Inner projections for two charged anyons with statistics parameter 1/4 in a trap

Two anyons in a plane gain the phase exp(iπα), α = 1/4, on exchange, and their wavefunction vanishes at contact. They have H = ½(p₁² + p₂² + r₁² + r₂²) + V in oscillator units, with V = 10/r at distance r. E is the second level with relative angular momentum −2 + α and an unexcited centre of mass.

Bounds are rounded outwards (lower ones down, upper ones up). Gaps come from the printed numbers.

Write the state as f(r) times the free r^(7/4) exp(−r²/4). On f, H = 15/4 + K + V, and means ⟨…⟩ have the weight r^(9/2) exp(−r²/2). Here Krᵏ = k rᵏ − k(k + 7/2) rᵏ⁻², so Kr = −(9/2)/r + r, Kr² = −11 + 2r² and Kr³ = −(39/2)r + 3r³. Its levels are 0, 2, 4, 6, 8, … ⟨Krᵏ⟩ = 0 and ⟨r⟩ = μ = √2 Γ(13/4)/Γ(11/4) ≈ 2.241535 give ⟨r⁻¹⟩ = (2/9)μ, ⟨r²⟩ = 11/2, ⟨r³⟩ = (13/2)μ, ⟨r⁴⟩ = 165/4, ⟨r⁵⟩ = (221/4)μ, ⟨r⁶⟩ = 3135/8 and ⟨r⁷⟩ = (4641/8)μ.

Schwarz's inequality gives V ≥ |g⟩⟨g|/⟨g²/V⟩ for any g. Choosing g = (K − ε)f makes this weaker repulsion solvable: it lifts as many of K's levels above ε as the quadratic form G = ⟨fg⟩ + ⟨g²/V⟩ has negative directions. Try f = 1 − (2/11)r², with Kf = 2 − (4/11)r² and 1/V = r/10:
⟨f²⟩ = ⟨1 − (4/11)r² + (4/121)r⁴⟩ = 1 − 2 + 15/11 = 4/11
⟨rf²⟩ = ⟨r − (4/11)r³ + (4/121)r⁵⟩ = μ − (26/11)μ + (221/121)μ = (56/121)μ.
So G ≈ 0.10374(ε − 2)² − 0.36364(ε − 2), negative from 2.000 to 5.505. K's next level is 4, so this proves only E − 15/4 ≥ 4.

At ε = 5.863, two of three levels must be lifted:
f = 1 + 1.1r − 1.17r² + 0.214r³
g = −4.95/r + 7.007 − 9.5223r + 4.51971r² − 0.612682r³
⟨fg⟩ ≈ −0.7832
⟨g²/V⟩ ≈ 0.4430;
f = −0.0149 − 0.621r + r² − 0.256r³
g = 2.7945/r − 10.9126413 + 8.011923r − 3.863r² + 0.732928r³
⟨fg⟩ ≈ −2.19321
⟨g²/V⟩ ≈ 2.19272.
G ≈ [[−0.3402, 5.39×10⁻⁶], [5.39×10⁻⁶, −0.00049]] is negative definite, so E − 15/4 ≥ 5.863. Bazley's projection on 2, 3, 4, 8 and 16 of K's eigenfunctions gives 4.052, 5.8675, 5.86846, 5.868503 and 5.868544.

Building f from the first n of 1, r, r², …, with Rayleigh–Ritz in the same, encloses E − 15/4. Gaps are relative to V's shift of this level, about 3.87.
n | lower | upper | gap | time
3 | 4.05 | 6.29 | 58% | 10 ms
4 | 5.863 | 5.907 | 1.1% | 20 ms
6 | 5.8685583 | 5.8685679 | 0.00025% | 20 ms
8 | 5.86856407125 | 5.86856407126 | 2.6×10⁻¹⁰% | 30 ms
So 9.61856407125 ≤ E ≤ 9.61856407126.